Certified correlations of the spin-(½, 5/2, 1) Heisenberg twisted AB₂ chain

Each cell n ∈ ℤ has spins aₙ, bₙ and cₙ of lengths ½, 5/2 and 1 (ħ = 1), and

H = Σₙ [aₙ·bₙ + cₙ·aₙ₊₁ + 0.75 (aₙ·cₙ + bₙ·aₙ₊₁)].

Bound the mean of O = bₙ·cₙ, averaged over n, in every ground state, and then other correlations.

Bounds are rounded outwards (lower ones down, upper ones up). Widths come from the printed bounds.

The spectrum of O runs from −3.5 to 2.5. A matrix-product state of bond dimension χ = 16 has energy at most U = −3.4958 per cell. A ground state of H is a trial state for H + tΣₙO, so if that operator's energy is at least L(t), then t⟨O⟩ ≥ L(t) − U.

For t = 0.25, that operator is the sum of the translates of

K = a₂·b₂ + c₁·a₂ + 0.75 a₂·c₂ + 0.75 b₁·a₂ + 0.135 b₁·c₁ + 0.115 b₂·c₂.

The lowest sectors of K begin at −2.9051 for total spin 9/2, −2.899 for 11/2 and −2.885 for 13/2. So ⟨O⟩ ≥ (−2.906 + 3.4958)/0.25 ≥ 2.359.

Averaged over translations, any state's density matrix on the consecutive sites b₁, c₁, a₂, b₂, c₂, a₃, b₃ (written b₁…b₃) has equal marginals on its first and last four spins. Minimizing the energy over all such matrices, at round values of t picked with hindsight from the optimization below, gives:

t | L(t) | ⟨O⟩
−20 | −53.495 | ≤ 2.500
−10 | −28.496 | ≤ 2.501
−5 | −15.997 | ≤ 2.501
0.1 | −3.2524 | ≥ 2.434
0.2 | −3.0037 | ≥ 2.460
0.5 | −3.535 | ≥ −0.079

With t optimized for each side, and shown rounded, the interval closes as follows. Each row rests on separate certificates, which are not printed. At infinite t, H drops out, which leaves a bound on O alone, such as an end of its spectrum. Widths are fractions of the operator's spectral range.

best cluster tried of each length, by L(0) | L(0) | best t (lower, upper) | ⟨O⟩ | width | time
a₁…a₂ | −3.953 | 0.245, −∞ | 0.617 to 2.5 | 31% | 0.06 s
b₁…c₂ | −3.510 | 0.244, −∞ | 2.441 to 2.5 | 0.98% | 0.8 s
a₁…c₂ | −3.510 | 0.244, −∞ | 2.441 to 2.5 | 0.98% | 0.3 s
b₁…b₃ | −3.5018 | 0.209, −14 | 2.460 to 2.5 | 0.67% | 4 s

Without any U, b₁…b₃ allows −3.5 to 2.5; with U = −3.062 (χ = 1), 0.673 to 2.5; with U = −3.452 (χ = 2), 2.270 to 2.5.

The same method bounds other means. The last two columns, from the density matrix that gives L(0) and from the trial state, are uncertified.

operator | spectral range | proved on b₁…b₃ | width | at L(0) | trial state
aₙ·bₙ | 3 | −1.523 to −1.415 | 3.6% | −1.471 | −1.474
cₙ·aₙ₊₁ | 1.5 | −0.632 to −0.547 | 5.7% | −0.590 | −0.590
aₙ·cₙ | 1.5 | −0.590 to −0.504 | 5.7% | −0.547 | −0.546
bₙ·aₙ₊₁ | 3 | −1.434 to −1.307 | 4.2% | −1.374 | −1.364
bₙ·cₙ | 6 | 2.460 to 2.5 | 0.67% | 2.495 | 2.496
(bₙ·cₙ)² | 11.25 | 6.191 to 6.267 | 0.68% | 6.243 | 6.244
cₙ·bₙ₊₁ | 6 | 2.441 to 2.496 | 0.92% | 2.485 | 2.470
aₙ·aₙ₊₁ | 1 | 0.202 to 0.240 | 3.8% | 0.232 | 0.219
bₙ·bₙ₊₁ | 15 | 6.097 to 6.211 | 0.76% | 6.177 | 6.137

These averages over n have consequences. The spins aₙ and bₙ are entangled for at least some n, as −1.415 < −1.25, the limit for separable states. The spins cₙ and aₙ₊₁ are entangled for at least some n, as −0.547 < −0.5. The spins aₙ and cₙ are entangled for at least some n, as −0.504 < −0.5. The spins bₙ and aₙ₊₁ are entangled for at least some n, as −1.307 < −1.25.